Weighted cluster bounds for the extended Hubbard model on the Bernal bilayer of honeycomb lattices at n = 1

Spin-½ electrons move on an infinite two-dimensional lattice with sites A, B, C and D in each cell. Each cell's bonds, with the far end's cell offset in brackets, are of two types:
  α (in the layers): A–B, C–D, B–A(1,0), D–C(1,0), B–A(0,1), D–C(0,1), with t = 1, V = 1.5
  β (between the layers): B–C, with t = 0.25, V = 0.38
Coordination numbers are 3 for A and D, and 4 for B and C.

  H = Σ_bonds [−t T_ij + V q_i q_j] + Σ_sites (U/2) q_i²,

with T_ij = Σ_σ (c†_iσ c_jσ + h.c.) and q_i = n_i − 1. Here U = 2. There is n = 1 electron per site, and e is the ground-state energy per site. How well do clusters of 2 to 8 sites bound e from below?

Bounds are rounded outwards (lower ones down, upper ones up), and levels are rounded down unless marked “about”. Unless stated otherwise, gaps and percentages come from the printed numbers.

Single bonds. Sharing each site's terms equally among its bonds writes H as a sum of two-site operators h.
  α, 6 per cell (1 = A, 2 = B): h = −T_12 + 1.5 q_1 q_2 + (1/3) q_1² + 0.25 q_2². Its covalent and even ionic singlets form [[0, −2], [−2, −11/12]]. With N = 0 to 4 electrons the lowest levels are 25/12, 7/24 − (1/24)√577 ≥ −0.7093, −11/24 − (5/24)√97 ≥ −2.5102, 7/24 − (1/24)√577 ≥ −0.7093 and 25/12.
  β, 1 per cell (1 = B, 2 = C): h = −0.25 T_12 + 0.38 q_1 q_2 + 0.25(q_1² + q_2²). Its covalent and even ionic singlets form [[0, −0.5], [−0.5, 0.12]]. The levels are 0.88, 0, 0.06 − 0.02√634 ≥ −0.4436, 0 and 0.88.
The minima add, so e ≥ [6 × (−2.5102) − 0.4436]/4 = −3.8762.

Upper bounds come from trial states. Uncorrelated sites, filled at random so as to minimize just the on-site terms, have energy 0. A Hartree–Fock state (densities that differ by up to 1.69 on equivalent sites) gives e ≤ −1.8270. Separate strips holding 6/7 of the bonds, in matrix-product states of bond dimension 50, give e ≤ −1.7198. A gap is the distance from a lower bound to −1.8270, relative to the energy 1.8270 gained over the uncorrelated sites.

Anderson's clusters. Averaging a ground state over the lattice's symmetries keeps its energy and gives equivalent terms equal means. The equivalent sites are A ~ D and B ~ C. So if a cluster operator h has the same total coefficient, for each type of term, as one cell of H, then 4e = ⟨h⟩, which is at least the lowest level λ of h over all sectors of particle number and Sᶻ. Particle–hole symmetry makes a chemical potential unnecessary. A cluster's means refer to the lowest state of h, or to a mixture if there are several. The table gives the lower bound on e when each total is shared equally, and when the shares are optimized. Sites are named by position, so B10 is site B of cell (1,0).
row | sites | shape | bonds | largest sector | equal weights | optimized | gap | seconds
(a) | A00 B00 C00 | path | 1α 1β | 9 | −3.8437 | −3.6923 | 102% | <0.1
(b) | B00 C00 D00 A01 | path | 2α 1β | 36 | −3.6923 | −3.6923 | 102% | <0.1
(c) | A00 B00 C00 A01 | star | 2α 1β | 36 | −2.5783 | −2.4438 | 34% | <0.1
(d) | B00 C00 D00 A01 A10 | tree | 3α 1β | 100 | −2.8460 | −2.4427 | 34% | 0.1
(e) | A00 B00 C00 A01 A10 | star | 3α 1β | 100 | −2.2120 | −2.0749 | 14% | 0.1
(f) | B00 C00 D00 A01 B01 C01 | 6-ring | 4α 2β | 400 | −2.4784 | −2.4784 | 36% | 0.1
(g) | A00 B00 C00 A01 B01 A10 | tree | 4α 1β | 400 | −2.2871 | −2.0029 | 9.6% | 0.5
(h) | B00 C00 A01 B01 A10 B10 A11 | 6-ring, one dangling site | 6α 1β | 1225 | −2.2796 | −2.2107 | 21% | 0.9
(i) | A01 B01 C01 A02 B10 A11 B11 | tree | 5α 1β | 1225 | −2.0970 | −1.9253 | 5.4% | 1
(j) | B00 C00 D00 A01 B01 A10 B10 A11 | 6-ring, two dangling sites | 7α 1β | 4900 | −2.4248 | −2.2107 | 21% | 9
(k) | D01 D10 A11 B11 C11 D11 A12 A21 | tree | 6α 1β | 4900 | −2.0712 | −2.0712 | 13% | 2
With equal weights (d), (f), (g), (h) and (j) each lose to some smaller cluster. Optimized, (g) with 6 sites beats every equal-weight row. At equal size, optimized (g) beats (f), (i) beats (h) and (k) beats (j) despite having fewer bonds.

Number the sites as listed, from 1. Row (a) has bonds α 12, β 23. Its optimized weights round to
  h = −6 T_12 − 0.25 T_23 + 2 q_1² + 1.99 q_2² + 0.01 q_3² + 9 q_1 q_2 + 0.38 q_2 q_3.
With 0, 1, 2, … electrons the lowest levels are about 13.38, −3.81, −14.769, −14.770, −14.769, −3.81, 13.38. The proved minimum gives e ≥ −14.7696/4 = −3.6924. A separate certificate, not shown, has less rounded coefficients, and its own minimum over all particle numbers gives −3.6923.

Row (e) has bonds α 12 24 25, β 23. Its optimized weights round to
  h = −6(T_12 + T_24 + T_25)/3 − 0.25 T_23 + 2(q_1² + q_4² + q_5²)/3 + 1.74 q_2² + 0.26 q_3² + 9(q_1 q_2 + q_2 q_4 + q_2 q_5)/3 + 0.38 q_2 q_3.
The levels are about 13.38, 0.89, −8.300, −8.298, −7.79, −7.06, −7.79, −8.298, −8.300, 0.89, 13.38. The proved minimum gives e ≥ −8.2996/4 = −2.0749.

Row (g) has bonds α 12 24 26 45, β 23. Its optimized weights round to
  h = −3.31(T_12 + T_26)/2 − 1.97 T_24 − 0.72 T_45 − 0.25 T_23 + 2.68(q_1² + q_6²)/2 − 0.68 q_4² + 1.73 q_2² + 0.25 q_3² + 0.02 q_5² + 4.95(q_1 q_2 + q_2 q_6)/2 + 4.22 q_2 q_4 − 0.17 q_4 q_5 + 0.38 q_2 q_3.
The levels are about 13.38, 1.02, −8.010, −8.014, −8.012, −8.007, −8.009, −8.007, −8.012, −8.014, −8.010, 1.02, 13.38. The proved minimum gives e ≥ −8.0142/4 ≥ −2.0036. A separate certificate with less rounded coefficients gives −2.0029.

Row (i) has bonds α 12 24 26 56 67, β 23. In its certificate, h is the sum over rows of the coefficient times the average of the operators.
operators | equal share | mean at equal shares (uncertified) | optimized coefficient, rounded
T_ij on α bonds, total −6:
  T_12, T_24 | 2/5 | 0.99 | −2.58
  T_26 | 1/5 | 0.45 | −1.65
  T_56, T_67 | 2/5 | 0.99 | −1.77
q_i² on A and D, total 2:
  q_1², q_4² | 2/3 | 0.85 | 1.44
  q_6² | 1/3 | 0.74 | 0.56
q_i² on B and C, total 2:
  q_2² | 1/4 | 0.74 | 0.89
  q_3² | 1/4 | 0.005 | 0.26
  q_5², q_7² | 1/2 | 0.86 | 0.85
q_i q_j on α bonds, total 9:
  q_1 q_2, q_2 q_4 | 2/5 | −0.69 | 3
  q_2 q_6 | 1/5 | −0.51 | 4.87
  q_5 q_6, q_6 q_7 | 2/5 | −0.70 | 1.13
The terms that leave no choice add −0.25 T_23 + 0.38 q_2 q_3.
The levels are about 13.38, 3.06, −4.98, −6.32, −7.38, −7.684, −7.700, −7.702, −7.700, −7.684, −7.38, −6.32, −4.98, 3.06, 13.38. The proved minimum gives e ≥ −7.7023/4 ≥ −1.9256. A separate certificate with less rounded coefficients gives −1.9253. Equal weights let ⟨q_5²⟩ exceed ⟨q_3²⟩ by 0.85, and the optimum brings both to about 0.76.

Reweighting (i) gains 0.1717, or 64% of its gap at equal weights. By the unrounded bounds of separate runs, reweighting only q_i q_j gives 64% of that gain, only q_i² gives 50% and only T_ij gives 36%. Reweighting all but q_i q_j gives 91%, all but q_i² gives 74% and all but T_ij gives 94%.

The gap 0.0983 of (i) splits among the terms of H by the difference of their uncertified means:
term | coefficient per site | mean in the bound | in the best trial state | part of the gap
T_ij on α bonds | −1.5 | 0.81907 | 0.60011 | 0.3284
T_ij on β bonds | −0.0625 | 0.13672 | 0.11798 | 0.0012
q_i² on A and D | 0.5 | 0.76113 | 0.85808 | 0.0485
q_i² on B and C | 0.5 | 0.75749 | 0.85639 | 0.0495
q_i q_j on α bonds | 2.25 | −0.62026 | −0.75948 | −0.3132
q_i q_j on β bonds | 0.095 | −0.54512 | −0.71451 | −0.0161

Result: −1.9253 ≤ e ≤ −1.8270, a gap of 5.4%. The lower bound comes from the separate certificate for row (i).